Critical couplings of the well 1/(1 + r³) in two dimensions, from Birman–Schwinger traces

In the continuum in two dimensions, H = −∇² − g v(r) (ħ = 1, mass ½), with v(r) = 1/(1 + r³). Bound states with |m| = 1 appear at couplings g₁ < g₂ < …. Bound the first two from the sums Tₙ = Σⱼ gⱼ⁻ⁿ, then repeat for |m| = 2 and for |m| = 3.

Bounds are rounded outwards (lower ones down, upper ones up). Percentages come from the printed numbers.

At zero energy the radial function is r f, with f″ + 3f′/r = −g v f and f(0) = 1. It decays when the Jost function D(g) = f(∞) vanishes. Expanding f = Σ(−g)ⁿfₙ gives f₀ = 1 and fₙ₊₁(r) = ∫₀^r s v(s) [1 − (s/r)²] fₙ(s) ds/2, and these nested integrals were enclosed with piecewise Taylor polynomials in 3.3 s. With D = Σ(−g)ⁿdₙ:

d₁ = ∫ r v dr/2 ≈ 0.6045998
d₂ ≈ 0.1379110, d₃ ≈ 0.01690647, d₄ ≈ 0.001304363, d₅ ≈ 0.00006941473, d₆ ≈ 2.707016×10⁻⁶

Decimals are shown rounded, and later steps use unrounded values. D is the determinant Π(1 − g/gⱼ) of a positive kernel, so T₁ = d₁, T₂ = d₁T₁ − 2d₂, and so on by Newton's identities:

T₂ ≈ 0.365540904 − 0.275821946 ≈ 0.08971896
T₃ ≈ 0.054244063 − 0.083380945 + 0.050719421 ≈ 0.02158254
T₄ ≈ 0.01304880 − 0.01237323 + 0.01022165 − 0.005217453 ≈ 0.005679767
T₅ ≈ 0.001532804, T₆ ≈ 0.0004170154

Positivity means Tₙ^(−1/n) < g₁ < Tₙ₋₁/Tₙ. By Bonferroni's inequalities, the first zero of D cut off at order n is a lower bound for odd n and an upper one for even n. A validated node count gives 3.65998 < g₁ < 3.65999, and brackets give each printed bound's relative error, from the middle of that interval.

n | Tₙ^(−1/n) | Tₙ₋₁/Tₙ | zero at order n
1 | 1.65 (55%) | none | 1.65 (55%)
2 | 3.33 (9.0%) | 6.74 (84%) | none
3 | 3.591 (1.9%) | 4.16 (14%) | 2.87 (22%)
4 | 3.642 (0.49%) | 3.80 (3.8%) | none
5 | 3.6551 (0.13%) | 3.706 (1.3%) | 3.589 (1.9%)
6 | 3.6585 (0.041%) | 3.676 (0.44%) | 3.6694 (0.26%)

Four traces also define a 2×2 Ritz problem, (T₁ − gT₂)(T₃ − gT₄) = (T₂ − gT₃)², or g² − 34.21042g + 114.1999 = 0. Its roots G₁ ≈ 3.749001 and G₂ ≈ 30.461 give g₁ ≤ 3.750, 1.6 times closer than T₃/T₄, and g₂ ≤ 30.5. Taking G₂⁻⁴ ≈ 1.16×10⁻⁶ out of T₄ raises that trace's bound from 3.64264 to g₁ ≥ 3.64283, which removes 1.1% of its error. Taking G₁⁻² ≈ 0.071149 out of T₂ gives g₂ ≥ 7.3, which is 27% below the node count's g₂ ≈ 10.066.

For |m| = 2, the kernel is [1 − (s/r)⁴]/4:
d₁ = ∫ r v dr/4 ≈ 0.3022999
d₂ ≈ 0.03962095, d₃ ≈ 0.003055450, d₄ ≈ 0.0001581383
T₂ ≈ 0.091385226 − 0.079241902 ≈ 0.01214332
T₃ ≈ 0.003670926 − 0.01197741 + 0.009166349 ≈ 0.0008598650
T₄ ≈ 0.00025993711 − 0.00048113004 + 0.00092366209 − 0.00063255304 ≈ 0.00006991612
Then g² − 97.53202g + 1025.816 = 0, so 10.93 ≤ g₁ ≤ 12.00 and, from T₃, 15.2 ≤ g₂ ≤ 85.6.

For |m| = 3, the kernel is [1 − (s/r)⁶]/6:
d₁ = ∫ r v dr/6 ≈ 0.2015333
d₂ ≈ 0.01847388, d₃ ≈ 0.001034906, d₄ ≈ 0.00004012307
T₂ ≈ 0.040615656 − 0.036947765 ≈ 0.003667891
T₃ ≈ 0.0007392021 − 0.0037231018 + 0.0031047181 ≈ 0.0001208184
T₄ ≈ 0.0000243489262 − 0.0000677601897 + 0.0002085679913 − 0.0001604922928 ≈ 4.664435×10⁻⁶
Then g² − 197.8417g + 4338.151 = 0, so 21.51 ≤ g₁ ≤ 25.2 and, from T₄, 26.1 ≤ g₂ ≤ 173.

In these two cases node counts give g₁ ≈ 11.176 and 22.492, and g₂ ≈ 21.351 and 36.435, so g₂/g₁ goes from 2.75 to 1.91 and 1.62. Bargmann's 1/T₁ now falls short of g₁ by 70% and 78%, and T₂^(−1/2) by 19% and 27%. These intervals don't order the second |m| = 1 level and the first |m| = 3 level, which the node count puts at g ≈ 10.066 and 22.492.